A lower bound from overlapping impurity models for an 11-site piece of the triangular lattice in the Hubbard model

The sites, with one orbital each, lie on a triangular grid:

   1   2
 3   4       5   6
       7   8   9
    10  11

The 16 nearest-neighbour bonds are 1–2, 3–4, 5–6, 7–8–9, 10–11, 1–3, 1–4, 2–4, 4–7, 5–8, 5–9, 6–9, 7–10, 7–11 and 8–11. The Hamiltonian is H = −t Σ hᵢⱼ + U Σ nᵢ↑nᵢ↓, where hᵢⱼ = Σσ (c†ᵢσ cⱼσ + h.c.) hops along a bond. Here t = −1 and U = 3, so energies are in units of |t|.

We bound E₀, the lowest energy of this finite lattice model with 11 electrons, by writing H as small impurity models plus free electrons.

Bounds are rounded outwards (lower ones down, upper ones up). Gaps and their percentages come from the printed numbers.

The one-electron levels are −2.154, −1.724, −1.349, −1 (twice), −0.453, 0 (twice), 1.953, 2.592 and 3.135, so 11 free electrons leave an open shell, with one in the orbital at −0.453. The best determinant found gives −7.127 and a Lanczos vector of spin 1/2 over 213,444 determinants gives E₀ ≤ −7.975. The difference, 0.848, serves as the correlation energy.

Let P be the spin-summed density matrix of free electrons at a temperature τ. For τ = 1, the best of seven tried for single sites, the chemical potential is −0.20 and the occupations, each rounded from its full value, are 1.75, 1.64, 1.52, 1.38 (×2), 1.13, 0.90 (×2), 0.21, 0.12 and 0.07. In P, site i is tied to just one other orbital, its bath fᵢ ∝ Σ Pᵢⱼcⱼ over j ≠ i. Since 3n↑n↓ = 1.5(n − 1)² + 1.5(n − 1), we take from H, for each site, the two-orbital piece 1.5(nᵢ − 1)² − vΣσ(c†ᵢσfᵢσ + h.c.) + a(nᵢ − 1) + b(Σσ f†ᵢσfᵢσ − 1), with fᵢ normalized. What remains has no interaction, and the lowest energies of all the parts add up to a lower bound, although the fᵢ overlap. A piece's lowest energy is taken over all electron numbers. Below, fᵢ is row i of 100P, rounded and without its smallest entries, for the first of the equivalent sites; v, a and b are tuned; and the slack is the piece's mean in the symmetry-averaged trial state less its bound.

sites | fᵢ ∝ | v | a | b | energy ≥ | slack
1 | −36c₂ − 36c₃ − 33c₄ + 4c₇ | 0.64 | 0.41 | 0.51 | −0.7347 | 0.071
2, 3 | −36c₁ − 34c₄ + 6c₃ + 2c₇ + 2c₁₀ | 0.42 | 0.53 | 0.25 | −0.3832 | 0.202
4 | −34c₂ − 34c₃ − 34c₇ − 33c₁ + 4c₁₁ + 2c₁₀ | 0.73 | 0.44 | 0.62 | −0.8951 | 0.105
5, 9 | −36c₆ − 36c₉ − 33c₈ + 3c₇ + 3c₁₀ + 3c₁₁ | 0.58 | 0.16 | 0.47 | −0.6418 | 0.174
6 | −36c₅ − 36c₉ + 5c₈ + 3c₇ + 3c₁₁ − 2c₁₀ | 0.54 | 0.39 | 0.38 | −0.5649 | 0.099
7 | −34c₄ − 34c₁₀ − 34c₁₁ − 31c₈ + 4c₁ + 3c₅ + 3c₆ + 3c₉ + 2c₂ + 2c₃ | 0.64 | 0.33 | 0.52 | −0.7376 | 0.118
8 | −33c₅ − 33c₉ − 33c₁₁ − 31c₇ + 5c₆ + 5c₁₀ | 0.72 | 0.49 | 0.6 | −0.8751 | 0.145
10 | −36c₁₁ − 34c₇ + 5c₈ + 3c₅ + 3c₉ + 2c₂ + 2c₃ + 2c₄ − 2c₆ | 0.48 | 0.38 | 0.33 | −0.4745 | 0.132
11 | −36c₁₀ − 34c₇ − 33c₈ + 4c₄ + 3c₅ + 3c₆ + 3c₉ | 0.61 | 0.28 | 0.49 | −0.6870 | 0.094

The 11 pieces add up to at least −7.0189. H's one-body matrix less theirs has eigenvalues e = −1.7612, −1.3996, −1.0871, −0.7559, −0.6394, −0.6385, −0.6345, −0.6344, −0.6308, −0.5042 and −0.3043, and the remainder is Σ e(n − 1) over those orbitals. With 11 electrons Σ e(n − 1) is at least −2.935, so E₀ ≥ −2.935 − 7.0189 = −9.9539. The 11 pieces' slacks add up to 1.516, which is 77% of the 1.9789 between this and the upper bound.

With P unrounded, τ sets how far the baths reach. A piece can also be a bond with its baths (orthogonalized to it and each other), any one-body terms and tuned shares of U. Each bound is found and verified in about 0.3 s for sites and 1.6 s for bonds, and gaps are shares of the correlation energy.

τ | neighbours' share of Σ Pᵢⱼ², i ≠ j | E₀ ≥ from 11 sites | gap | E₀ ≥ from 16 bonds | gap
0.1 | 78% | −10.004 | 239% | −8.902 | 109%
0.2 | 82% | −10.000 | 239% | −8.906 | 110%
0.3 | 87% | −10.030 | 242% | −8.927 | 112%
0.5 | 94% | −10.069 | 247% | −8.938 | 114%
0.7 | 97% | −9.985 | 237% | −8.915 | 111%
1 | 99% | −9.951 | 233% | −8.896 | 109%
2 | 99.9% | −9.991 | 238% | −8.911 | 110%

Without baths, the bounds and gaps are −14.061 (718%) for sites, −13.083 (602%) for bonds, −10.632 (313%) for triples and −9.026 (124%) for connected sets of four. At best, −8.896 ≤ E₀ ≤ −7.975. At other U, the best of those temperatures give:

U | best determinant | E₀ ≤ | τ | E₀ ≥ from sites | gap | τ | E₀ ≥ from bonds | gap
0.5 | −13.4681 | −13.5050 | 0.1 | −13.7609 | 693% | 0.1 | −13.5413 | 98%
1 | −12.041 | −12.192 | 0.1 | −12.738 | 362% | 0.1 | −12.310 | 78%
2 | −9.243 | −9.842 | 0.1 | −11.100 | 210% | 0.1 | −10.355 | 86%
4 | −5.813 | −6.707 | 1 | −8.956 | 252% | 2 | −7.705 | 112%
8 | −3.169 | −4.008 | 1 | −6.333 | 277% | 2 | −4.796 | 94%